A correlation in the three-state Potts ferromagnet on the Cairo pentagonal lattice with two types of bond

The infinite Cairo pentagonal lattice has sites A to F in each cell (x,y). With a bare letter meaning cell 0, the bonds of type 1 are the translates of A–B, A–E(0,−1), B–C(1,0), B–D, B–F(0,−1), C–E, D–E and E–F(−1,0); those of type 2 are the translates of A–C and D–F. Each site has one of the colours a, b, c, and δᵢⱼ is 1 for equal colours and 0 otherwise. The Boltzmann weight has a factor (5/3)^δᵢⱼ for each bond of type 1 and (3/2)^δᵢⱼ for each bond of type 2. Bound ⟨δᵢⱼ⟩ on sites A and C, averaged over the lattice's symmetries, in any periodic Gibbs state.

Bounds are rounded outwards (lower ones down, upper ones up), and the gaps between them come from the printed numbers.

Averaging over lattice symmetries and permuting the colours keeps a state Gibbs. In a Gibbs state any finite set of free sites has Boltzmann probabilities given its boundary (the Dobrushin–Lanford–Ruelle equations), but the boundary's distribution is unknown. So any quantity's average lies between its least and greatest conditional mean, and terms that average to zero by symmetry may be added to it first. The tables give these conditional means, with one boundary state for each distinct row of means, and in each ⟨X⟩ is the wanted average.

Let site 0 = A be free, with the boundary 1 = B, 2 = E(0,−1), 3 = C. Take X = δ₀₃.
boundary | odds a:b:c | X
aaa | 25:6:6 | 25/37
aab | 50:27:18 | 27/95
aba | 15:10:6 | 15/31
abc | 10:10:9 | 9/29
X is least at aab, so ⟨X⟩ ≥ 27/95. X is greatest at aaa, so ⟨X⟩ ≤ 25/37.

Let sites 0 = A and 1 = C be free, with the boundary 2 = B, 3 = E(0,−1), 4 = B(−1,0), 5 = E. Take X = δ₀₁, Y = (δ₂₃ + δ₄₅)/2 and V = (δ₂₅ + δ₃₄)/2. By symmetry ⟨Y⟩ = ⟨V⟩.
boundary | X | Y | V | X + (1/28)(Y − V) | X + (1/7)(Y − V)
aaaa | 787/1495 | 1 | 1 | 0.526 | 787/1495
aaab | 0.449 | 1/2 | 1/2 | 0.449 | 0.449
aabb | 0.3767 | 1 | 0 | 0.412 | 0.520
aabc | 0.386 | 1/2 | 0 | 0.404 | 0.457
abab | 177/397 | 0 | 0 | 0.446 | 0.446
abac | 55/131 | 0 | 0 | 0.420 | 0.420
abba | 177/397 | 0 | 1 | 0.410 | 0.303
abbc | 55/131 | 0 | 1/2 | 2949/7336 | 0.348
X + (1/28)(Y − V) is least at abbc, so ⟨X⟩ ≥ 2949/7336. X + (1/7)(Y − V) is greatest at aaaa, so ⟨X⟩ ≤ 787/1495.

Let sites 0 = A and 1 = B be free, with the boundary 2 = E(0,−1), 3 = C, 4 = C(1,0), 5 = D, 6 = F(0,−1). Take X = δ₀₃, Y = δ₀₁, V = δ₀₂ and W = (δ₀₂ + δ₁₄ + δ₁₅ + δ₁₆)/4. By symmetry ⟨Y⟩ = ⟨V⟩ and ⟨Y⟩ = ⟨W⟩.
boundary | X | Y | V | W | X + (9/7)(Y − V) − (1/10)(Y − W) | X + (5/4)(Y − V) + (7/15)(Y − W)
aaaaa | 0.625 | 0.582 | 0.625 | 0.707 | 0.582 | 0.513
aaaab | 0.590 | 0.518 | 0.590 | 0.494 | 0.495 | 0.511
aaabb | 0.5500 | 0.4444 | 0.5500 | 0.4646 | 0.416 | 0.409
aaabc | 5/9 | 5/11 | 5/9 | 7/18 | 0.419 | 0.460
aabbb | 0.5174 | 0.3843 | 0.5174 | 0.6382 | 0.372 | 0.233
aabbc | 75/143 | 0.397 | 75/143 | 0.451 | 0.366 | 0.340
abaaa | 0.31784 | 0.49447 | 0.47027 | 0.64976 | 0.36448 | 0.276
abaab | 0.3499 | 0.4821 | 0.4327 | 0.4456 | 0.410 | 0.429
abaac | 0.3288 | 0.4660 | 0.4361 | 0.4442 | 0.365 | 0.376
ababb | 591/1511 | 715/1511 | 590/1511 | 2615/6044 | 0.493 | 4655/9066
ababc | 9/25 | 5/11 | 2/5 | 7/20 | 0.420 | 0.477
abacc | 165/493 | 0.4293 | 0.3989 | 0.4251 | 0.373 | 0.375
abbbb | 0.4283 | 0.4707 | 0.3573 | 0.6165 | 0.589 | 0.502
abbbc | 0.3953 | 135/299 | 110/299 | 39/92 | 0.500 | 0.513
abbcc | 9/25 | 25/59 | 22/59 | 0.418 | 0.425 | 0.426
abccc | 0.3335 | 0.3959 | 0.3705 | 0.6040 | 0.387 | 0.268
X + (9/7)(Y − V) − (1/10)(Y − W) is least at abaaa, so ⟨X⟩ ≥ 0.3644. X + (5/4)(Y − V) + (7/15)(Y − W) is greatest at ababb, so ⟨X⟩ ≤ 4655/9066.

Using every such identity gives a linear program for the boundary states' probabilities. Each row below adds one set of free sites, which replaces any that it contains. Gaps are relative to |⟨δᵢⱼ⟩ − 1/3|, the distance from random states, which is 0.0977 at the last row's midpoint.
region added | unknowns | ⟨δᵢⱼ⟩ ≥ | ⟨δᵢⱼ⟩ ≤ | gap | time
each single site | 10 | 0.284 | 0.676 | 401% | 0.02 s
A, C | 14 | 0.402 | 0.527 | 128% | 0.02 s
A, B | 49 | 0.403 | 0.489 | 88% | 0.04 s
B(−1,0), A, C | 122 | 0.420 | 0.448 | 29% | 0.08 s
A, B, C(1,0) | 192 | 0.421 | 0.443 | 23% | 0.1 s
F(−1,−1), B(−1,0), A, C | 192 | 0.423 | 0.442 | 19% | 0.2 s
D(−1,−1), F(−1,−1), B(−1,0), A, C | 435 | 0.425 | 0.439 | 14% | 3 s
D(0,−1), F(0,−1), A, B, A(1,0), C(1,0) | 365 | 0.4280 | 0.4341 | 6.2% | 8 s

In row 6, the range is [0.393, 0.500] from one region and its own symmetries alone, the same with identities between single sites and [0.422, 0.442] with those between pairs. The largest shifts, in total variation, that each neighbour alone can cause in a site's distribution sum to as much as 4×0.2108 ≈ 0.843, so Dobrushin's criterion proves the Gibbs state unique. With the weight (5/3)^(δᵢⱼ) changed to w^(δᵢⱼ), row 6 gives [0.428, 0.430] at w = 6/5, [0.427, 0.431] at w = 4/3, [0.405, 0.530] at w = 5/2 and [0.377, 0.767] at w = 4.